Building the Kantorovich potential of five electrons on 11 sites of a kagome lattice

A finite lattice model has five electrons, at most one per site. Along two unit vectors at 60°, the sites are A (2,0), B (3,0), C (4,0), D (2,1), E (4,1), F (0,2), G (1,2), H (2,2), J (3,2), K (0,3), L (2,3):

    A B C
     D   E
  F G H J
   K   L

The Coulomb pair energy 60/r is rounded to w = 60, 35, 30, 23, 20, 17, 17 at squared distances r² = 1, 3, 4, 7, 9, 12, 13. The mean occupations are ρ = A 0.4, B 0.5, C 0.3, D 0.7, E 0.3, F 0.3, G 0.6, H 0.7, J 0.5, K 0.3, L 0.4. A plan is a mixture of configurations (lists of occupied sites) with these means, and V is the least mean repulsion of any plan. No quantum state with these occupations has less.

The pair energies are
   B  C  D  E  F  G  H  J  K  L
A 60 30 60 23 30 35 30 23 23 20
B    60 60 35 23 30 35 30 20 23
C       35 60 17 23 30 35 17 23
D          30 35 60 60 35 30 30
E             17 23 35 60 17 30
F                60 30 20 60 23
G                   60 30 60 35
H                      60 35 60
J                         23 60
K                            30

Given any potential u on the sites, call a configuration's repulsion minus its sum of u its net energy. If c is the lowest of the 462 net energies, averaging gives V ≥ c + Σ u_i ρ_i. Start from the Fermi–Amaldi potential, 4/5 of Σ_{j≠i} w_ij ρ_j, rounded: u = A 132, B 139, C 125, D 160, E 125, F 122, G 153, H 160, J 139, K 122, L 132. The lowest are ACFHL, ADEKL, with c = 293 − 132 − 125 − 122 − 160 − 132 = −378, so V ≥ −378 + 708.6 = 330.6.

If every lowest configuration has at most k electrons in a set S, but ρ(S) > k, raising u on S by δ gains δ(ρ(S) − k), until a fuller configuration ties. Each step scans many sets for an S with a large gain. It lists the configurations that are lowest, then one that ties with them soonest and its present net energy.
1. S = DGH has ρ = 2 but gets 1 from ACFHL, ADEKL. ACGHL has 2 there, at 346 − 132 − 125 − 153 − 160 − 132 = −356, so δ = 22. Now u = (132, 139, 125, 182, 125, 122, 175, 182, 139, 122, 132), c = −400, V ≥ 352.6.
2. S = ABDFGHJKL has ρ = 4.4 but gets 4 from ACFHL, ACGHL, ADEGL, ADEHK, ADEKL, CDFHL. BDGJK has 5 there, at 378 − 139 − 182 − 175 − 139 − 122 = −379, so δ = 21. Now u = (153, 160, 125, 203, 125, 143, 196, 203, 160, 143, 153), c = −484, V ≥ 361.
3. S = BCE has ρ = 1.1 but gets 1 from ACFHL, ACGHL, ADEGL, ADEHK, ADEKL, BDGJK, BFGHJ, CDFHL. BDEGL has 2 there, at 356 − 160 − 203 − 125 − 196 − 153 = −481, so δ = 3. Now u = (153, 163, 128, 203, 128, 143, 196, 203, 160, 143, 153), c = −487, V ≥ 361.3.
4. S = CEJ has ρ = 1.1 but gets 1 from ACFHL, ACGHL, ADEGL, ADEHK, ADEKL, BDEGL, BDGJK, BFGHJ, CDFHL. ACGHJ has 2 there, at 356 − 153 − 128 − 196 − 203 − 160 = −484, so δ = 3. Now u = (153, 163, 131, 203, 131, 143, 196, 203, 163, 143, 153), c = −490, V ≥ 361.6.
5. S = ABDHJL has ρ = 3.2 but gets 3 from ACFHL, ACGHJ, ACGHL, ADEGL, ADEHK, ADEKL, BDEGL, BDGJK, BFGHJ, CDFHL. BDFHJ has 4 there, at 388 − 163 − 203 − 143 − 203 − 163 = −487, so δ = 3. Now u = (156, 166, 131, 206, 131, 143, 196, 206, 166, 143, 156), c = −499, V ≥ 362.2.

The lowest configurations can now be mixed into ρ, and such a plan attains the bound:
probability | configuration | repulsion | sum of u
0.1 | ACGHJ | 30 + 35 + 30 + 23 + 23 + 30 + 35 + 60 + 30 + 60 = 356 | 855
0.1 | ACGHL | 30 + 35 + 30 + 20 + 23 + 30 + 23 + 60 + 35 + 60 = 346 | 845
0.1 | ADEGL | 60 + 23 + 35 + 20 + 30 + 60 + 30 + 23 + 30 + 35 = 346 | 845
0.1 | ADEHK | 60 + 23 + 30 + 23 + 30 + 60 + 30 + 35 + 17 + 35 = 343 | 842
0.1 | BDEGL | 60 + 35 + 30 + 23 + 30 + 60 + 30 + 23 + 30 + 35 = 356 | 855
0.1 | BDFHJ | 60 + 23 + 35 + 30 + 35 + 60 + 35 + 30 + 20 + 60 = 388 | 887
0.1 | BDGJK | 60 + 30 + 30 + 20 + 60 + 35 + 30 + 30 + 60 + 23 = 378 | 877
0.1 | BDHJK | 60 + 35 + 30 + 20 + 60 + 35 + 30 + 60 + 35 + 23 = 388 | 887
0.1 | BFGHJ | 23 + 30 + 35 + 30 + 60 + 30 + 20 + 60 + 30 + 60 = 378 | 877
0.1 | CDFHL | 35 + 17 + 30 + 23 + 35 + 60 + 30 + 30 + 23 + 60 = 343 | 842
Hence V = 0.1·356 + 0.1·346 + 0.1·346 + 0.1·343 + 0.1·356 + 0.1·388 + 0.1·378 + 0.1·388 + 0.1·378 + 0.1·343 = 362.2, which is 81.44 below the mean field, Σ_{i<j} w_ij ρ_i ρ_j = 443.64. Relative to that 81.44, the gap was 39% initially, 12% after step 1, 1.1% after step 3 and 0.74% after step 4.

A state with this density exceeds V by its mean net energy above c. The next configurations are ABHJK (1 above), ADHJK (1 above), BDFHL (1 above), BDFJL (1 above), ABGHJ (2 above) and ACFHJ (2 above), which ties with two others. So any state with this density, quantum or classical, whose repulsion is at most 362.3 has at least 90% of its probability on the twelve lowest ones.